Casimir inequalities for a spin-(½, ½, ½, 3/2) Heisenberg strip with four sites, one triangle and one pendant spin per cell

Each cell n ∈ ℤ has spins aₙ, bₙ, cₙ and dₙ of lengths ½, ½, ½ and 3/2 (ħ = 1), and

H = Σₙ [aₙ·bₙ + bₙ·cₙ + aₙ·cₙ + bₙ·dₙ + cₙ·aₙ₊₁].

Bound the ground-state energy per cell, e, in exact rationals by adding angular momenta.

Bounds and percentage ranges are rounded outwards (lower ends down, upper ends up). The gap and percentages come from the printed bounds.

Averaged over n, let x = ⟨aₙ·bₙ + bₙ·cₙ⟩/2, y = ⟨aₙ·cₙ⟩, z = ⟨bₙ·dₙ⟩ and u = ⟨cₙ·aₙ₊₁⟩, so that e = 2x + y + z + u. A block here is two groups of spins, with one coupling inside each and one between them. The pairs in a group of total length A add up to [A(A + 1) − Σs(s + 1)]/2, and groups of lengths A ≥ B have a scalar product in [−B(A + 1), AB]. A block's lowest level, averaged over its images under the lattice's symmetries, is a linear inequality on the means, and a linear program combines these.

Single bonds give x ≥ −3/4, y ≥ −3/4, z ≥ −5/4 and u ≥ −3/4, so e ≥ −3/2 − 3/4 − 5/4 − 3/4 = −17/4 = −4.25.

Blocks of three spins:
- (a₁ + b₁ + c₁)² ≥ 3/4 (spin ½ or more) puts its three pairs' sum at or above (3/4 − 3×3/4)/2, so 2x + y ≥ −3/4 (the last optimum had −9/4).
Then e = (2x + y) + z + u ≥ −3/4 − 5/4 − 3/4 = −11/4 = −2.75. An optimal point is x = −1/4, y = −1/4, z = −5/4, u = −3/4. Such blocks of four, five or six gain nothing in x, y, z and u alone.

Bring in the uncoupled p = ⟨aₙ·dₙ + cₙ·dₙ⟩/2, which must cancel in the end:
- With a₁ + c₁ + d₁ of length ½, 3/2 or 5/2, 5 b₁·(a₁ + c₁ + d₁) + a₁·c₁ + a₁·d₁ + c₁·d₁ is at least −15/4 − 9/4 = −6, −25/4 − 3/4 = −7 or −35/4 + 7/4 = −7, so 10x + y + 5z + 2p ≥ −7.
- c₁·(a₁ + a₂) ≥ −½×(1 + 1), so y + u ≥ −1.
- With a₁ + c₁ of length 0 or 1, −2 d₁·(a₁ + c₁) + 3 a₁·c₁ is at least 0 − 9/4 = −9/4 or −3 + 3/4 = −9/4, so 3y − 4p ≥ −9/4.
Then e = (1/5)(10x + y + 5z + 2p) + (1/2)(y + u) + (1/10)(3y − 4p) + (1/2)u ≥ −7/5 − 1/2 − 9/40 − 3/8 = −5/2 = −2.5. An optimal point is x = −1/8, y = −1/4, z = −5/4, u = −3/4, p = 3/8.

Bring in the uncoupled q = ⟨bₙ·aₙ₊₁ + cₙ·bₙ₊₁⟩/2 and r = ⟨aₙ·aₙ₊₁ + cₙ·cₙ₊₁⟩/2, which must cancel in the end:
- With a₁ + b₁ + a₂ of length ½ or 3/2, 3 c₁·(a₁ + b₁ + a₂) + a₁·b₁ + a₁·a₂ + b₁·a₂ is at least −9/4 − 3/4 = −3 or −15/4 + 3/4 = −3, so 4x + 3y + 3u + q + r ≥ −3.
- (b₁ + c₁ + a₂)² ≥ 3/4 (spin ½ or more) puts its three pairs' sum at or above (3/4 − 3×3/4)/2, so x + u + q ≥ −3/4.
- With a₁ + b₁ of length 0 or 1, −2 a₂·(a₁ + b₁) + a₁·b₁ is at least 0 − 3/4 = −3/4 or −1 + 1/4 = −3/4, so x − 2q − 2r ≥ −3/4.
- (a₁ + c₁ + a₂)² ≥ 3/4 (spin ½ or more) puts its three pairs' sum at or above (3/4 − 3×3/4)/2, so y + u + r ≥ −3/4.
Then e = (2/25)(10x + y + 5z + 2p) + (1/5)(4x + 3y + 3u + q + r) + (1/5)(x + u + q) + (1/5)(x − 2q − 2r) + (1/5)(y + u + r) + (1/25)(3y − 4p) + (3/5)z ≥ −14/25 − 3/5 − 3/20 − 3/20 − 3/20 − 9/100 − 3/4 = −49/20 = −2.45. An optimal point is x = −3/20, y = −3/20, z = −5/4, u = −3/4, p = 9/20, q = 3/20, r = 3/20.

All two-group blocks of up to six among seven consecutive spins (ordered a₁, b₁, c₁, d₁, a₂, …), with 17 unknowns, stay at −49/20. The uncoupled p, q and r were picked with hindsight, by trying subsets of the means in this program's certificate.

From above, take products of blocks in which two groups at full length are coupled to their least total spin. The projection theorem gives the moments, and a bond between blocks has their product. Periods of 1 and 2 cells were searched.
- Single spins, repeated every cell: point a₁, d₁ up and b₁, c₁ down. Then x = (−1/4 + 1/4)/2 = 0, y = −1/4, z = −3/4 and u = −1/4, so e ≤ −5/4 = −1.25.
- Pairs, repeated every cell: couple a₁ with c₁ to a singlet, so that ⟨a₁·c₁⟩ = −3/4; couple d₁ with b₁ to total spin 1, pointing up, so that ⟨b₁·d₁⟩ = −5/4, ⟨dᶻ₁⟩ = 5/4 and ⟨bᶻ₁⟩ = −1/4. Then x = 0, y = −3/4, z = −5/4 and u = 0, so e ≤ −2.
- Up to five spins: nothing lower was found.

Numerically, weighted clusters of 11 spins certify e ≥ −2.271 (0.7 s for the best cluster tried), and a matrix-product state of bond dimension 32 certifies e ≤ −2.247 (3 s). The gap between the rational bounds −49/20 and −2 is 0.450, about 20% of |e| ≈ 2.247. By the numerical bounds, the rational lower bound's own error is 39 to 46% of that gap.

The matrix-product state has x = −0.134, y = −0.178, z = −1.191, u = −0.610, p = 0.276, q = 0.100 and r = 0.116 (uncertified). Its excess over −49/20 is the sum of each inequality's slack times its multiplier:

inequality | slack | multiplier | product
10x + y + 5z + 2p ≥ −7 | 0.079 | 2/25 | 0.006
4x + 3y + 3u + q + r ≥ −3 | 0.316 | 1/5 | 0.063
x + u + q ≥ −3/4 | 0.106 | 1/5 | 0.021
x − 2q − 2r ≥ −3/4 | 0.184 | 1/5 | 0.037
y + u + r ≥ −3/4 | 0.078 | 1/5 | 0.016
3y − 4p ≥ −9/4 | 0.612 | 1/25 | 0.024
z ≥ −5/4 | 0.059 | 3/5 | 0.035

These products, from the rounded means, add up to 0.202.